Weighted clusters for the spin-1 Heisenberg model in a field on a six-coordinated hexagonal net, J = (1, 0.3, 0.2), h = 3

Spins 1 sit on an infinite six-coordinated hexagonal net. Its 3D cell has six sites (A1 to A6), and A5(1,1,0) is A5 shifted by (1,1,0) cells. Each cell's 18 bonds form three symmetry classes:
class 1, J₁ = 1: A1–A5, A1–A6, A2–A3, A2–A4, A3–A4, A5–A6 (making triangles)
class 2, J₂ = 0.3: A1–A5(1,1,0), A1–A6(0,1,0), A2–A3(1,1,0), A2–A4(1,0,0), A3–A4(0,−1,0), A5–A6(−1,0,0) (making triangles)
class 3, J₃ = 0.2: A1–A2, A1–A2(0,0,−1), A3–A6, A3–A6(0,0,1), A4–A5, A4–A5(0,0,1) (making chains)
H = Σ J Sᵢ·Sⱼ − h Σ Sᶻᵢ counts each bond once, with h = 3 and ħ = 1. Bound the ground-state energy per site, e.

Bounds are rounded outwards (lower ones down, upper ones up), and a tiny safety margin can shift even round values. Unless stated otherwise, gaps and percentages come from the printed numbers.

Let c₁, c₂, c₃ be the means of ⟨S·S⟩ over each class and m that of ⟨Sᶻ⟩ over the sites. Then e = c₁ + 0.3 c₂ + 0.2 c₃ − 3m. Let each bond take the field |J| from each end. One bond has S·S = −2, −1, 1 at total spin 0, 1, 2, and its lowest levels there are −2, −2, −1 in class 1; −0.6, −0.6, −0.3 in class 2; −0.4, −0.4, −0.2 in class 3. Term by term, e ≥ −2 − 0.6 − 0.4 = −3.0000.

Any state bounds e from above. These repeat a unit along the given cell vectors, perhaps with commuting or disjoint gates on top, so that interval arithmetic can evaluate them on the infinite lattice.
optimized unit | repeated by | e ≤
six unentangled spins | (1,0,0) (0,1,0) (0,0,1) | −1.8074
six spins with 18 commuting gates exp(−iθSᶻSᶻ), one a bond, in local axes | (1,0,0) (0,1,0) (0,0,1) | −1.8752
one 9-site and one 3-site cluster | (1,1,−1) (1,0,0) (0,1,1) | −1.8868
one 9-site and one 3-site cluster joined by four 3-site gates | (1,1,−1) (1,0,0) (0,1,1) | −1.8942

For Anderson's cluster bound, spread one cell's total couplings, 6 for c₁, 1.8 for c₂, 1.2 for c₃ and −18 for m, over the matching terms in a cluster, to make an operator W. Averaged over its symmetry copies, ⟨W⟩ = 6e in the ground state, so e ≥ λ/6 for its lowest eigenvalue λ. The weights can be tuned, and other terms added with weights that cancel over equivalent places, since neither changes that average. These are four of 28 clusters tried with tuned weights, each the best trade-off of bound and simplicity in its size range, except III, picked as a weaker contrast:
I, A1 with five of its six neighbours: A1, A5, A6, A5(1,1,0), A2, A2(0,0,−1)
II, A1 with its six neighbours: A1, A5, A6, A6(0,1,0), A5(1,1,0), A2, A2(0,0,−1)
III, a class-1 bond with five of its nine neighbours: A1, A5, A4, A4(0,0,−1), A2, A2(0,0,−1), A6(0,1,0)
IV, A1 with its six neighbours and two further sites: A1, A5, A6, A6(0,1,0), A5(1,1,0), A2, A2(0,0,−1), A4, A4(0,0,−1)

The table has certified lower bounds on e, with the number of free weights in brackets. The gap is from a row's best bound to the best trial state's energy, relative to that energy's magnitude, 1.8942.
cluster | sites | bonds by class | equal weights | tuned weights | added one- and two-site terms | added three-site terms | gap | seconds
I | 6 | 3+1+2 | −3.1178 | −2.1250 (6) | −2.0966 (23) | −2.0960 (31) | 11% | 1
II | 7 | 3+3+2 | −3.0209 | −2.0147 (9) | −1.9994 (37) | −1.9981 (53) | 5.5% | 5
III | 7 | 3+1+4 | −2.9268 | −2.6676 (6) | −2.6564 (27) | −2.6561 (65) | 40% | 5
IV | 9 | 5+3+4 | −2.5695 | −1.9927 (12) | −1.9711 (70) | not run | 4.1% | 31
On IV, tuned weights close 85% of the gap from −2.5695 and added one- and two-site terms 3.2%. The 6 sites of I beat the 7 of III by 0.5601.

Number the sites of IV from 1 to 9. Each row's terms share its weight evenly.
for | terms | equal weight | mean in a ground state of that W | tuned weight
c₁ | 1–2 | 1.2 | −1.438 | 2.06
c₁ | 1–3 | 1.2 | −1.175 | 2.02
c₁ | 2–3 | 1.2 | 0.858 | 1.83
c₁ | 6–8, 7–9 | 2.4 | −0.907 | 0.09
c₂ | 1–4 | 0.6 | −1.002 | 0.67
c₂ | 1–5 | 0.6 | −1.002 | 0.67
c₂ | 4–5 | 0.6 | 1.000 | 0.46
c₃ | 1–6, 1–7 | 0.6 | −0.773 | 0.64
c₃ | 2–8, 2–9 | 0.6 | −0.113 | 0.56
m | 1 | −2 | −0.684 | −6.29
m | 2 | −2 | 0.756 | −4.56
m | 3 | −2 | 0.934 | −3.69
m | 4 | −2 | 0.974 | −1
m | 5 | −2 | 0.974 | −1
m | 6, 7 | −4 | 0.603 | −0.79
m | 8, 9 | −4 | 0.421 | −0.67
Equal weights let m be −0.684 on site 1 but 0.974 on the equivalent site 4. Tuning gives these two terms the weights −6.3 and −1.0, and both means become 0.523 in a mixture of the tuned W's lowest states. For total Sᶻ = 2, 3, 4, 5, 6, W's lowest levels are −11.8672, −11.9147, −11.9576, −11.9576, −11.9505, and no other sector goes below the least of them. With these rounded weights, interval Cholesky factorization proves W ≥ −11.9577, so e ≥ −1.9930. The table's −1.9927 comes from a separate certificate, with the weights tuned to seven decimals.

That optimum still tells apart operators that the lattice makes equivalent. Added terms equalize the sets (a), (b) and (c) in turn, each the best of up to four tried, using five of the 58 further free weights.
set | added terms | mean just before its turn | weight
(a) | SˣSˣ + SʸSʸ on 4–8, 4–9 | −0.203 | −0.19
(a) | SˣSˣ + SʸSʸ on 5–6, 5–7 | 0.362 | 0.19
(b) | (Sᶻ₁)²(Sᶻ₂)² | 0.479 | 0.29
(b) | (Sᶻ₁)²(Sᶻ₃)² | 0.463 | 0.15
(b) | (Sᶻ₂)²(Sᶻ₃)² | 0.431 | −0.3
(b) | (Sᶻ₆)²(Sᶻ₈)², (Sᶻ₇)²(Sᶻ₉)² | 0.336 | −0.14
(c) | Sᶻ₂Sᶻ₆, Sᶻ₂Sᶻ₇ | 0.342 | 0.19
(c) | Sᶻ₃Sᶻ₈, Sᶻ₃Sᶻ₉ | 0.202 | −0.19
The 16 earlier weights are now 1.96, 1.97, 1.87, 0.2, 0.66, 0.74, 0.4, 0.77, 0.43, −6.39, −4.41, −3.63, −0.98, −1.02, −1.02, −0.55. With this rounding, W ≥ −11.8831, so e ≥ −1.9806, a gain of 0.0124. With unrounded weights, the three steps bring 58%, 21% and 21% of the gain. The table's −1.9711 comes from a separate certificate, with all 70 free weights tuned to seven decimals.

The best lower bound is the table's entry for IV with added one- and two-site terms, whose certificate isn't printed. So −1.9711 ≤ e ≤ −1.8942, which is 0.0868 to 0.1637 below the unentangled state's −1.8074.
uncertified mean | optimum of cluster IV | best trial state | difference × coefficient in e
c₁ | −0.2409 | −0.1346 | 0.1063
c₂ | −0.2025 | 0.0151 | 0.0653
c₃ | −0.3382 | −0.2423 | 0.0192
m | 0.5339 | 0.5719 | −0.1140
The last column adds up to 0.0768, which differs from cluster IV's gap of 0.0769 owing to rounding.

Retuning cluster II, without added terms, at other values of h gives these bounds, beside its uncertified means:
h | e ≥ | c₁ | c₂ | c₃ | m
0 | −1.2432 | −0.88 | −0.60 | −0.93 | 0.00
1 | −1.3273 | −0.79 | −0.60 | −0.96 | 0.16
2 | −1.5845 | −0.60 | −0.50 | −0.76 | 0.34
4 | −2.6392 | 0.24 | 0.25 | 0.09 | 0.74
5 | −3.5001 | 1.00 | 1.00 | 1.00 | 1.00
7 | −5.5001 | 1.00 | 1.00 | 1.00 | 1.00
Used as a trial state at another h, the original ground state has energy e + (−m)(h − 3), which can't be below that row's bound. Since e ≤ −1.8942, h = 4 gives m ≤ (−2.6392 + 1.8942)/(−1) ≤ 0.745 and h = 2 gives m ≥ (−1.5845 + 1.8942)/1 ≥ 0.309.